Rydberg blockade on an 11-site patch of the maple-leaf lattice, at detuning Δ = 0

11 atoms sit on a triangular grid of spacing 1 (dots are empty):
   .   1
 .   2   3
   4   5
 6   7   .
   8   9
10  11   .
A radius of 1.3 blockades 19 pairs: 1–2, 1–3, 2–3, 2–4, 2–5, 3–5, 4–5, 4–6, 4–7, 5–7, 6–7, 6–8, 7–8, 7–9, 8–9, 8–10, 8–11, 9–11, 10–11. No such pair may be doubly excited. In units of half the Rabi frequency, H = −Σ σˣᵢ − Δk on the allowed configurations, where k counts excited atoms and Δ = 0. Bound the lowest energy E₀.

Bounds, including those on Hψ/ψ, ⟨k⟩ and the cliques' levels, are rounded outwards (lower ones down, upper ones up). Widths come from the printed bounds.

Keeping the blockade only inside the cliques {1,2,3}, {4,6,7}, {5}, {8,10,11}, {9} enlarges the space, which can only lower the energy. Each clique is then a superatom whose drive grows as √size, with lowest level −√3 > −1.733 and −√1 = −1, so E₀ ≥ −3×1.733 − 2×1 = −7.199.

Off-diagonal elements are ≤ 0, so E₀ ≥ min Hψ/ψ for any ψ > 0 (Barta). The N(k) configurations with k excitations leave at most F(k) atoms free to be excited. Take ψ = 0.67ᵏ. Then Hψ/ψ (last column) is lowest for an excited set that leaves the most free:
k | N | such a set | its free atoms | F | −k/0.67 − 0.67F ≥
0 | 1 | {} | {1…11} | 11 | −7.37
1 | 11 | {1} | {4…11} | 8 | −6.86
2 | 36 | {9,10} | {1…6} | 6 | −7.01
3 | 37 | {6,9,10} | {1,2,3,5} | 4 | −7.16
4 | 10 | {1,5,6,9} | {10} | 1 | −6.65
5 | 1 | {1,5,6,9,10} | {} | 0 | −7.47
So this ψ gives E₀ ≥ −7.47. From above, ψ = 0.55ᵏ weights the rows by N×0.3025ᵏ ≈ 1, 3.33, 3.29, 1.02, 0.0837, 0.00253. The unrounded weights give ⟨k⟩ ≥ 1.527, so E₀ ≤ −(2/0.55)⟨k⟩ ≤ −5.55.

Now let ψ be any function of k. Barta gives E₀ ≥ −7 if every ratio r(k) = ψ(k+1)/ψ(k) has F(k)r(k) ≤ 7 − k/r(k−1). Rounding each down:
  r(0) = 7/11 → 0.636
  r(1) = (7 − 1/0.636)/8 → 0.678
  r(2) = (7 − 2/0.678)/6 → 0.675
  r(3) = (7 − 3/0.675)/4 → 0.638
  r(4) = (7 − 4/0.638)/1 → 0.73
and finally 7 − 5/0.73 ≈ 0.15 ≥ 0. This is a tridiagonal eigenproblem with squared off-diagonals (k+1)F(k) = 11, 16, 18, 16, 5. Rayleigh's upper bound replaces F(k) by its mean (k+1)N(k+1)/N(k), giving 11, 2²×36/11 ≈ 13.1, 3²×37/36 ≈ 9.25, 4²×10/37 ≈ 4.32, 5²×1/10 ≈ 2.50.

Or each excited atom brings its own factor:
atoms | neighbours | factor | true occupation ≈
1 | 1: {2,3} | 0.74 | 0.29
10 | 10: {8,11} | 0.8 | 0.35
3 | 3: {1,2,5} | 0.49 | 0.11
6 | 6: {4,7,8} | 0.74 | 0.29
9 | 9: {7,8,11} | 0.8 | 0.31
11 | 11: {8,9,10} | 0.46 | 0.08
2 | 2: {1,3,4,5} | 0.46 | 0.07
4 | 4: {2,5,6,7} | 0.49 | 0.09
5 | 5: {2,3,4,7} | 0.74 | 0.20
7 | 7: {4,5,6,8,9} | 0.46 | 0.04
8 | 8: {6,7,9,10,11} | 0.4 | 0.03
Of the 96 configurations, none is worse than the first of these three:
  {3,4,9,10} excited, none free: −2/0.49 − 2/0.8 ≥ −6.582
  {3,4,8} excited, none free: −2/0.49 − 1/0.4 ≥ −6.582
  none excited, all free: −3×0.74 − 3×0.46 − 2×0.49 − 0.4 − 2×0.8 ≥ −6.580
So E₀ ≥ −6.582, against −7.47 with one factor.

Barta's and Rayleigh's bounds, each optimized separately, with parameters counted after symmetry and widths relative to the 5.7723 that driving provably gains:
  ψ(k), from the two tridiagonal eigenvalues (5 parameters): [−6.9961, −5.5800], 25%
  a factor per excited atom (11 parameters): [−6.5670, −5.7489], 14%
  × a function of k (15 parameters): [−6.2365, −5.7572], 8.3%
  × a factor per free atom (24 parameters): [−5.8352, −5.7714], 1.1%
  × pair factors at distance 2 in the blockade graph (34 parameters): [−5.7954, −5.7719], 0.41%
  eigenvector (all 96 configurations): [−5.7724, −5.7723]

Eigenvectors also give E₀ ≥ −5.3388 at Δ = −0.25 and −6.2714 at 0.25. By concavity in Δ, the ground state's ⟨k⟩ lies between 4(5.7723 − 5.3388) = 1.734 and 4(6.2714 − 5.7723) = 1.9964.